Ground-state bootstrap of a chain of quartic oscillators

On the whole of ℝ³, with ħ = 1, H = 0.5p_x² + p_y² + 0.5p_z² + V and
  V = 0.5(x² + y² + z²) + (x⁴ + y⁴ + z⁴) + 3[(x − y)² + (y − z)²] − 0.25x.
Bound the ground energy E₀ on both sides.

Bounds, including derived ones, are rounded outwards (lower ones down, upper ones up). Widths and growth factors come from the printed numbers, and keep two significant digits.

Expanded, V = x⁴ + y⁴ + z⁴ + 3.5x² − 6xy + 6.5y² − 6yz + 3.5z² − 0.25x. The partial derivatives of V are
  V_x = 4x³ + 7x − 6y − 0.25
  V_y = 4y³ − 6x + 13y − 6z
  V_z = 4z³ − 6y + 7z
Stationarity, ⟨[H, O]⟩ = 0, gives
  O = xp_x: ⟨p_x²⟩ = 4⟨x⁴⟩ + 7⟨x²⟩ − 6⟨xy⟩ − 0.25⟨x⟩
  O = yp_y: ⟨p_y²⟩ = 2⟨y⁴⟩ − 3⟨xy⟩ + 6.5⟨y²⟩ − 3⟨yz⟩
  O = zp_z: ⟨p_z²⟩ = 4⟨z⁴⟩ − 6⟨yz⟩ + 7⟨z²⟩
  O = p_x: 4⟨x³⟩ + 7⟨x⟩ − 6⟨y⟩ − 0.25 = 0
  O = p_y: 4⟨y³⟩ − 6⟨x⟩ + 13⟨y⟩ − 6⟨z⟩ = 0
So E₀ = ⟨ε⟩, with ε = 3x⁴ + 3y⁴ + 3z⁴ + 7x² − 12xy + 13y² − 12yz + 7z² − 0.375x.

Every state has ⟨O†O⟩ ≥ 0, and the ground state also has ⟨O†[H, O]⟩ ≥ 0, as O cannot lower its energy. For O = ∂_x + W, with a polynomial W, these are ⟨P⟩ ≥ 0 and ⟨N⟩ ≥ 0, where
  P = xV_x + W² − W_x, N = ½V_xx − 2WV_x + 0.5W_x² + W_y² + 0.5W_z², and likewise in the other variables, with their own ⟨p²⟩ from above as the first term of P.

From below:
  O = ∂_x − 0.1 + 2.6x − 0.82y − 0.26z + 0.07x² + 0.01y²: P₁ = 4.0049x⁴ + 0.0014x²y² + 0.0001y⁴ + 0.364x³ − 0.1148x²y − 0.0364x²z + 0.052xy² − 0.0164y³ − 0.0052y²z + 13.746x² − 10.264xy − 1.352xz + 0.6704y² + 0.4264yz + 0.0676z² − 0.91x + 0.164y + 0.052z − 2.59
  O = ∂_y − 0.01 − 0.82x + 2.5y − 0.82z + 0.01x² + 0.02y²: P₂ = 0.0001x⁴ + 0.0004x²y² + 2.0004y⁴ − 0.0164x³ + 0.05x²y − 0.0164x²z − 0.0328xy² + 0.1y³ − 0.0328y²z + 0.6722x² − 7.1xy + 1.3448xz + 12.7496y² − 7.1yz + 0.6724z² + 0.0164x − 0.09y + 0.0164z − 2.4999
  O = ∂_z − 0.02 − 0.26x − 0.82y + 2.6z + 0.02x² + 0.01y² + 0.02z²: P₃ = 0.0004x⁴ + 0.0004x²y² + 0.0008x²z² + 0.0001y⁴ + 0.0004y²z² + 4.0004z⁴ − 0.0104x³ − 0.0328x²y + 0.104x²z − 0.0052xy² − 0.0104xz² − 0.0164y³ + 0.052y²z − 0.0328yz² + 0.104z³ + 0.0668x² + 0.4264xy − 1.352xz + 0.672y² − 10.264yz + 13.7592z² + 0.0104x + 0.0328y − 0.144z − 2.5996
  ε − 0.5P₁ − P₂ − 0.5P₃ = 0.99725x⁴ − 0.0013x²y² − 0.0004x²z² + 0.9995y⁴ − 0.0002y²z² + 0.9998z⁴ − 0.1604x³ + 0.0238x²y − 0.0174x²z + 0.0094xy² + 0.0052xz² − 0.0836y³ + 0.0094y²z + 0.0164yz² − 0.052z³ − 0.5786x² + 0.0188xy + 0.0072xz − 0.4208y² + 0.0188yz − 0.5858z² + 0.0584x − 0.0084y + 0.0296z + 5.0947
This equals 4.84 + vᵀGv, where the positive pivots of G's Gaussian elimination show that it is a sum of squares:
  v = (z², y², x², z, y, x, 1), G = [0.9998, −0.0001, −0.0002, −0.026, 0.0082, 0.0026, −0.3; −0.0001, 0.9995, −0.00065, 0.0047, −0.0418, 0.0047, −0.23; −0.0002, −0.00065, 0.99725, −0.0087, 0.0119, −0.0802, −0.3; −0.026, 0.0047, −0.0087, 0.0142, 0.0094, 0.0036, 0.0148; 0.0082, −0.0418, 0.0119, 0.0094, 0.0392, 0.0094, −0.0042; 0.0026, 0.0047, −0.0802, 0.0036, 0.0094, 0.0214, 0.0292; −0.3, −0.23, −0.3, 0.0148, −0.0042, 0.0292, 0.2547], pivots ≈ 1.0, 1.0, 1.0, 0.013, 0.030, 0.012, 0.0077
Hence E₀ ≥ 4.84.

From above:
  O = ∂_x + 3.33x − 0.257y + 0.325z: N₄ = −26.64x⁴ + 2.056x³y − 2.6x³z − 40.62x² + 43.558xy − 4.55xz − 3.084y² + 3.9yz + 1.665x − 0.1285y + 0.1625z + 9.1633115
  O = ∂_y − 0.257x + 2.95y − 0.257z: N₅ = 2.056xy³ − 23.6y⁴ + 2.056y³z − 3.084x² + 42.082xy − 6.168xz − 70.7y² + 42.082yz − 3.084z² + 15.268549
  O = ∂_z + 0.325x − 0.257y + 3.33z: N₆ = −2.6xz³ + 2.056yz³ − 26.64z⁴ + 3.9xy − 4.55xz − 3.084y² + 43.558yz − 40.62z² + 9.1633115
  −ε − 0.16N₄ − 0.19N₅ − 0.16N₆ − 0.02V_x − 0.01V_y − 0.01V_z = 1.2624x⁴ − 0.32896x³y + 0.416x³z − 0.39064xy³ + 0.416xz³ + 1.484y⁴ − 0.39064y³z − 0.32896yz³ + 1.2624z⁴ − 0.08x³ − 0.04y³ − 0.04z³ + 0.08516x² − 3.58886xy + 2.62792xz + 1.41988y² − 3.58886yz + 0.08516z² + 0.0286x + 0.07056y − 0.036z − 5.82828399
This is −6.77 plus a sum of squares, whose exact Gram matrix has size 10.
Hence E₀ ≤ 6.77.

Give weight 1 to x, y and z and weight 2 to each momentum. Both conditions, for all O up to a total weight, and stationarity, for products of two such O, form a semidefinite program in the moments. Its least and greatest ⟨H⟩ bound E₀, and its duals are checked exactly. The width between the bounds is relative to the zero-point energy, E₀ − min V ≈ 5.18.

constraints | free moments | lower | upper | width | seconds
⟨V⟩ with position moments only | 34 | −0.0128 | none | — | 0.02
weight 2, without ⟨O†[H, O]⟩ ≥ 0 | 28 | 4.89 | none | — | 0.04
weight 2 (13 operators) | 46 | 4.89 | 5.62 | 0.14 | 0.09
weight 3 (32 operators) | 134 | 5.17044 | 5.184 | 0.0026 | 1
weight 4 (71 operators) | 263 | 5.1711390 | 5.171185 | 8.9×10⁻⁶ | 21

Trial states give E₀ ≤ 5.481 (Hartree product) and E₀ ≤ 5.1711412 (24 oscillator states a variable). The bootstrap's upper bound passes the first at weight 3.

With constraints left out at weight 3, each bound's distance from the opposite end of the best interval, [5.1711390, 5.1711412], grows by the factor in brackets:

restriction | lower | upper
no O above weight 2 mixes three variables | 5.17043 (×1.0) | 5.184 (×1.0)
⟨O†[H, O]⟩ ≥ 0 only to weight 2, stationarity kept | 4.89 (×400) | 5.62 (×35)
no O of weight 3 acts on x | 5.089 (×120) | 5.30 (×10)
no O of weight 3 acts on y | 5.06 (×160) | 5.29 (×9.2)
no O of weight 3 acts on z | 5.089 (×120) | 5.30 (×10)

The same constraints bound other means. The further columns are uncertified.

mean of | certified at weight 3 | a loose optimum at weight 2, without ⟨O†[H, O]⟩ ≥ 0 | Hartree product state
x | [0.0392, 0.0432] | 0.036 | 0.044
y | [0.0194, 0.0234] | 0.018 | 0.024
z | [0.0120, 0.0160] | 0.011 | 0.016
x² | [0.1944, 0.1971] | 0.23 | 0.17
y² | [0.2198, 0.2224] | 0.26 | 0.18
z² | [0.1930, 0.1958] | 0.23 | 0.17
xy | [0.0620, 0.0644] | 0.093 | 0.0010
yz | [0.0615, 0.0639] | 0.093 | 0.00038
xz | [0.0293, 0.0316] | 0.054 | 0.00070

The covariance of x and y is in [0.0609, 0.0637], so they are correlated. The variance of z is at least 0.192, so the dipole sum rule makes its polarizability at least 4 × 0.192² ≥ 0.147. The harmonic approximation min V + ½Σω, with min V ≈ −0.013 and ω ≈ 1.14, 2.66, 5.65, gives 4.712, which is provably too low.